Electrons at fillings 1/7, 1/4 and 2/5 of graphene's N = 3 Landau level, with bare Coulomb repulsion

Spin-polarized electrons on the infinite plane are confined to graphene's N = 3 Landau level, with ν particles per flux quantum. Lengths are in magnetic lengths ℓ, and energies in e²/ℓ. The pair potential is v(r) = 1/r, with transform v̂(k) = 2π/k. The level's form factor is F = 1 − (5/4)x + (1/4)x² − (1/96)x³, with x = k². We bound ε, the least interaction energy per particle less the uniform mean field, in this projected model.

Bounds are rounded outwards: lower ones and their terms down, and upper ones (the trial states' energies) up. Gaps and percentages come from the printed numbers.

The guiding centres Rⱼ have a structure factor s = ⟨|Σⱼ exp(ik·Rⱼ)|²⟩/N ≥ 0, averaged over angles and without the mean density's peak. Write x = k² and [f] = ∫s f exp(−x/2) dx. A particle has on average aₘ = 2ν − 2(−1)ᵐ + [Lₘ] ≥ 0 partners of relative angular momentum m, with Laguerre's Lₘ(x). The statistics make aₘ = 0 for even m. With U = (1 − (5/4)x + (1/4)x² − (1/96)x³)²/(2√x), ε = ε₀ + [U]/2, where ε₀ = −½∫U exp(−x/2) dx = −0.31517, rounded down. Since s ≥ 0, any W ≤ U has [W] ≤ [U]. A certificate is a W whose moment the constraints bound from below. Interval arithmetic proves each inequality for all x > 0.

Those are the pair constraints. For three-fermion operators O, ⟨O†O + OO†⟩ ≥ 0 gives matrix conditions on the same unknowns. T2 is for a pair with odd m and a hole with angular momentum j about it, up to some m + j. Its diagonal is aₘ/4 + [ψ] ≥ 1, where ψ = 2(i!/(i + l)!) xˡ Lᵢ⁽ˡ⁾(x)² exp(−x/2), i = min(m, j) and l = |m − j|. T1 is for three particles, up to some total angular momentum, and starts with 3a₁ + a₃ ≥ 16 − 16/(3ν).

ν = 1/7.
W = 0.0745L₀ + 0.0275L₂ + 0.0206L₃ + 0.0398L₄ + 0.0379L₅ + 0.0207L₆ + 0.005L₇ = 0.226 − 0.6247x + 1.1226x²/2 − 1.1478x³/6 + 0.7148x⁴/24 − 0.2671x⁵/120 + 0.0557x⁶/720 − 0.005x⁷/5040 ≤ U

x | 0.5 | 1.1 | 2 | 4.1 | 7 | 9.8 | 15
U | 0.1345 | 0.0036 | 0.1203 | 0.1013 | 0.1624 | 1.396 | 1.443
W | 0.0319 | 0.0035 | 0.1015 | 0.1010 | 0.1256 | 1.393 | 0.7376

So [W] = 0.198 − 0.452ν + 0.0206a₃ + 0.0379a₅ + 0.005a₇, and ε ≥ −0.31517 + 0.06671 = −0.24846.

ν = 1/4.
W = 0.0698L₀ + 0.0273L₂ + 0.0185L₃ + 0.0371L₄ + 0.0349L₅ + 0.0186L₆ + 0.0038L₇ = 0.21 − 0.5712x + 1.0132x²/2 − 1.0209x³/6 + 0.6236x⁴/24 − 0.2263x⁵/120 + 0.0452x⁶/720 − 0.0038x⁷/5040 ≤ U

x | 0.5 | 1.1 | 2 | 4.6 | 7 | 10.5 | 15
U | 0.1345 | 0.0036 | 0.1203 | 0.0524 | 0.1624 | 1.762 | 1.443
W | 0.0313 | 0.0033 | 0.0921 | 0.0521 | 0.1292 | 1.758 | 0.9779

So [W] = 0.1912 − 0.42ν + 0.0185a₃ + 0.0349a₅ + 0.0038a₇, and ε ≥ −0.31517 + 0.04310 = −0.27207.

ν = 2/5. Use T2 for m = 1 and j = 1, with ψ = 2(1 − x)² exp(−x/2). The optimum with pair constraints alone violates it, with a₁/4 + [ψ] = 0.794.
W = 0.0369L₀ + 0.010375L₁ + 0.0151L₂ + 0.0224L₄ + 0.0254L₅ + 0.0139L₆ + 0.0019L₇ + 0.0415ψ = 0.125975 − 0.353875x + 0.6519x²/2 − 0.6881x³/6 + 0.4244x⁴/24 − 0.1487x⁵/120 + 0.0272x⁶/720 − 0.0019x⁷/5040 + 0.0415ψ ≤ U

x | 0.5 | 1 | 2 | 5.3 | 7 | 12.1
U | 0.1345 | 0.0001 | 0.1203 | 0.0051 | 0.1624 | 2.327
W | 0.0334 | −0.0002 | 0.0807 | 0.0050 | 0.1393 | 2.319

So [W] = 0.14275 − 0.25195ν + 0.0254a₅ + 0.0019a₇ + 0.0415(a₁/4 + [ψ] − 1), and ε ≥ −0.31517 + 0.02098 = −0.29419.

Upper bounds come from Hartree–Fock states. Uniform occupation gives νε₀, and each density wave adds its direct energy less its exchange.

State | ν = 1/7 | ν = 1/4 | ν = 2/5
uniform occupation | −0.0450 | −0.0787 | −0.1260
stripes | −0.1948 (period 6.7) | −0.2271 (period 6.5) | −0.2557 (period 6.7)
triangular Wigner crystal | −0.2268 | −0.2143 | −0.2242
triangular crystal of 2-particle bubbles | −0.1951 | −0.2471 | −0.2441
triangular crystal of 3-particle bubbles | −0.1298 | −0.2277 | −0.2601
triangular crystal of 4-particle bubbles | – | −0.1844 | −0.2546
triangular crystal of 5-particle bubbles | – | −0.1356 | −0.2390

Optimized lower bounds follow, first from the pair constraints up to a given m, and last with one group of them left out.

Constraints | ν = 1/7 | ν = 1/4 | ν = 2/5 | Time
s ≥ 0 alone | −0.3152 | −0.3152 | −0.3152 | –
m ≤ 1 | −0.3152 | −0.3152 | −0.3152 | 0.1 s
m ≤ 3 | −0.3152 | −0.3152 | −0.3152 | 0.2 s
m ≤ 5 | −0.2915 | −0.3010 | −0.3091 | 0.07 s
m ≤ 7 | −0.2483 | −0.2718 | −0.2971 | 0.1 s
m ≤ 11 | −0.2427 | −0.2701 | −0.2958 | 0.1 s
m ≤ 15 | −0.2426 | −0.2699 | −0.2956 | 0.1 s
m ≤ 19 | −0.2425 | −0.2699 | −0.2956 | 0.2 s
pairs and T1 to 15 | −0.2425 | −0.2699 | −0.2901 | 0.3 s
pairs and T2 to 4 | −0.2425 | −0.2699 | −0.2936 | 0.2 s
pairs and T2 to 10 | −0.2425 | −0.2688 | −0.2853 | 0.5 s
pairs and T1 to 15 and T2 to 16 | −0.2421 | −0.2676 | −0.2824 | 1.4 s
m ≤ 19 without the statistics' zeros | −0.2426 | −0.2703 | −0.2969 | –
m ≤ 19 without aₘ ≥ 0 | −0.3134 | −0.3136 | −0.3140 | –

With gaps relative to the best trial state's gain over uniform occupation:
At ν = 1/7, −0.2421 ≤ ε ≤ −0.2268 (8.4%); T1 and T2 close 2.5% of the gap that pairs leave.
At ν = 1/4, −0.2676 ≤ ε ≤ −0.2471 (12%); T1 and T2 close 10% of the gap that pairs leave.
At ν = 2/5, −0.2824 ≤ ε ≤ −0.2601 (17%); T1 and T2 close 37% of the gap that pairs leave.

The first amplitudes at the relaxations' optima are uncertified, and 0 means under 0.0005.

m | 1 | 3 | 5 | 7
pseudopotential Vₘ | 0.349 | 0.310 | 0.282 | 0.214
ν = 1/7: aₘ with pair constraints | 0 | 0 | 0 | 0
with T1 and T2 | 0 | 0 | 0 | 0
in the best trial state | 0.0005 | 0.01 | 0.10 | 0.39
ν = 1/4: aₘ with pair constraints | 0.83 | 0 | 0 | 0
with T1 and T2 | 0.84 | 0 | 0 | 0
in the best trial state | 1.00 | 0.05 | 0.28 | 0.75
ν = 2/5: aₘ with pair constraints | 2.00 | 0.18 | 0 | 1.96
with T1 and T2 | 1.60 | 0.82 | 0.22 | 2.25
in the best trial state | 1.54 | 0.87 | 1.00 | 1.50